Moment hierarchy for the spin-1 Heisenberg model on an eight-coordinated hexagonal net, J = (1, 1)

Spins 1 sit on an infinite eight-coordinated hexagonal net. Its 3D cell has three sites (A1 to A3), and A2(2,1,0) is A2 shifted by (2,1,0) cells. Each cell's twelve bonds form two symmetry classes:
class 1, J₁ = 1: A1–A2, A1–A2(2,1,0), A1–A3(0,0,1), A1–A3(1,−1,1), A2–A3, A2–A3(−1,−2,0) (making separate nets)
class 2, J₂ = 1: A1–A1(0,1,0), A1–A1(1,1,0), A2–A2(1,0,0), A2–A2(0,1,0), A3–A3(1,0,0), A3–A3(1,1,0) (making sheets)
H = Σ J Sᵢ·Sⱼ counts each bond once, with ħ = 1. Bound the ground-state energy per site, e.

Bounds and proved ranges are rounded outwards (lower ends down, upper ends up), and a tiny safety margin can shift even round values. Gaps and percentages come from the printed numbers.

Let c₁, c₂ be the means of ⟨S·S⟩ over each class. Then e = 2c₁ + 2c₂. Squares give a first bound. Their four-spin terms cancel by S×S = iS, and an unbonded pair is given its extreme S·S.
Let S be A1's spin, and L₁ the sum over A2, A2(2,1,0), A3(0,0,1), A3(1,−1,1) and L₂ the sum over A1(0,1,0), A1(0,−1,0), A1(1,1,0), A1(−1,−1,0). For U = −9S − L₁ − L₂ + iS×(L₁ + L₂) and V = 9 + S·(L₁ + L₂),
  0 ≤ U†·U + V² = 243 + 51S·L₁ + 51S·L₂ + 3L₁² + 6L₁·L₂ + 3L₂².
On average S·L₁ = 4c₁, S·L₂ = 4c₂, L₁² ≤ 20, L₁·L₂ ≤ 16 and L₂² ≤ 20, so 204c₁ + 204c₂ ≥ −459.
Multiplying by 0.009804 gives e ≥ −4.50004 + R, with the remainder R = −0.00002 c₁ − 0.00002 c₂ (rounded away from zero). Since c₁ ≤ 1 and c₂ ≤ 1, R ≥ −0.00004. So e ≥ −4.5001.

Any state bounds e from above. These repeat a unit along the given cell vectors, perhaps with commuting or disjoint gates on top, so that interval arithmetic can evaluate them on the infinite lattice.
optimized unit | repeated by | e ≤
nine unentangled spins | (1,2,0) (1,1,−1) (1,−1,0) | −2.8793
nine spins with 36 commuting gates exp(−iθSᶻSᶻ), one a bond, in local axes | (1,2,0) (1,1,−1) (1,−1,0) | −3.1457
one 9-site cluster | (1,2,0) (1,1,−1) (1,−1,0) | −2.9751
one 9-site cluster joined by three 3-site gates | (1,2,0) (1,1,−1) (1,−1,0) | −3.0224

The matrix ⟨P†Q⟩ over any list of operators is positive semidefinite in every state. A ground state averaged over symmetries keeps its energy, so entries can be equated under translations and 12 point operations, and many vanish or coincide by spin symmetries and time reversal. Optimizing over the remaining entries, or moments, is a semidefinite program, whose dual certificate is verified in interval arithmetic. The list is centred on A1, with 1 included, and reach is the sum of an operator's sites' distances from the centre, in bonds. For example, with A1, A2, A1(0,1,0) as sites 0 to 2, the matrix's real part, summed over components, includes
P \ Q | S₀ | S₁ | S₂ | iS₀×S₁ | iS₀×S₂
S₀ | 2 | c₁ | c₂ | −c₁ | −c₂
S₁ | c₁ | 2 | ⟨S₁·S₂⟩ | c₁ | 0
S₂ | c₂ | ⟨S₁·S₂⟩ | 2 | 0 | c₂
iS₀×S₁ | −c₁ | c₁ | 0 | 4 − c₁ − ⟨(S₀·S₁)²⟩ | 2⟨S₁·S₂⟩ − Re⟨(S₀·S₁)(S₀·S₂)⟩
iS₀×S₂ | −c₂ | 0 | c₂ | 2⟨S₁·S₂⟩ − Re⟨(S₀·S₁)(S₀·S₂)⟩ | 4 − c₂ − ⟨(S₀·S₂)²⟩

rung | operators added (how many) | moments | e ≥ | relative gap to −3.1457 | uncertified c₁, c₂ | seconds
1 | Sᵢ to reach 1 (9) | 11 | −8.0001 | 154% | −2.00, −2.00 | <0.1
2 | Sᵢ to reach 3 (145) | 166 | −6.0001 | 91% | −2.00, −1.00 | 0.2
3 | Sᵢ·Sⱼ on bonds to reach 1 (8) | 178 | −6.0001 | 91% | −2.00, −1.00 | 0.2
4 | Sᵢ×Sⱼ on bonds to reach 1 (8) | 178 | −3.5476 | 13% | −1.14, −0.64 | 0.4
5 | rank-2 SᵢSⱼ on bonds to reach 1 (8) | 178 | −3.5476 | 13% | −1.14, −0.64 | 0.4
6 | products of spins two steps apart to reach 2 (204) | 1304 | −3.4241 | 8.9% | −1.09, −0.63 | 2
7 | Sᵢ·Sⱼ on bonds to reach 3 (64); Sᵢ×Sⱼ on bonds to reach 4 (98) | 4156 | −3.4124 | 8.5% | −1.08, −0.62 | 37
Rank 2 is the symmetric traceless part of the tensor product, and pairs two steps apart get all three products. The levels of a three-arm star require 2c₁ + c₂ ≥ −4, but rungs 1, 2 and 3 have −6.00, −5.00 and −5.00. Rung 4 has −2.92.

Starting from rung 6's −3.4241, each group of operators is either dropped or extended by one shell, and the extensions' gains were used to choose rung 7:
operators | e ≥ if dropped | next reach (how many) | moments | e ≥ if extended
Sᵢ | −4.6678 | not run | – | –
Sᵢ·Sⱼ on bonds | −3.5669 | 3 (64) | 2063 | −3.4241
Sᵢ×Sⱼ on bonds | −3.5669 | 3 (64) | 2784 | −3.4127
rank-2 SᵢSⱼ on bonds | −3.4241 | not run | – | –
products of spins two steps apart | −3.5476 | not run | – | –
Dropping Sᵢ costs most, 1.2437 or 447% of that rung's gap. Of the extensions that were run, that of Sᵢ×Sⱼ on bonds gains most, 0.0114 or 4.1% of that rung's gap. Adding Sᵢ×Sⱼ on bonds gained 2.4525 at first, but only 0.1428 of that is lost by dropping them now.

Rung 7 raises the −4.5001 worked out above to −3.4124, with a separate certificate that isn't printed. So −3.4124 ≤ e ≤ −3.1457, which is 0.2664 to 0.5331 below the unentangled state's −2.8793. Minimizing and maximizing a mean under rung 6 and e ≤ −3.1457 bounds it too.
symmetry-averaged mean | rung 7, uncertified | best trial state | proved range
c₁ | −1.083 | −1.023 | −1.179 to −0.688
c₂ | −0.623 | −0.550 | −0.884 to −0.394
S·S on A1–A1(1,0,0) (2 steps) | −0.394 | not run | −0.713 to 0.176
S·S on A1–A2(1,0,0) (2 steps) | 0.461 | not run | 0.214 to 0.556
S·S on A1–A2(1,−1,0) (3 steps) | −0.898 | not run | −1.170 to −0.265
S·S on A1–A3(1,0,0) (3 steps) | −0.448 | not run | −0.704 to −0.055

At other values of the spin S, rung 6 and a state with commuting gates, its repeating unit and angles chosen afresh for each row, give these bounds, beside the rung's uncertified means, all divided by S²:
S | e/S² ≥ | e/S² ≤ | relative gap | c₁ | c₂ | S·S on A1–A1(1,0,0)
1/2 | −3.8944 | −3.4217 | 14% | −1.18 | −0.77 | −0.28
3/2 | −3.2759 | −3.0558 | 7.2% | −1.06 | −0.58 | −0.43
2 | −3.2041 | −3.0112 | 6.4% | −1.04 | −0.56 | −0.45
5/2 | −3.1619 | −2.9846 | 5.9% | −1.03 | −0.55 | −0.46
3 | −3.1341 | −2.9670 | 5.6% | −1.03 | −0.54 | −0.47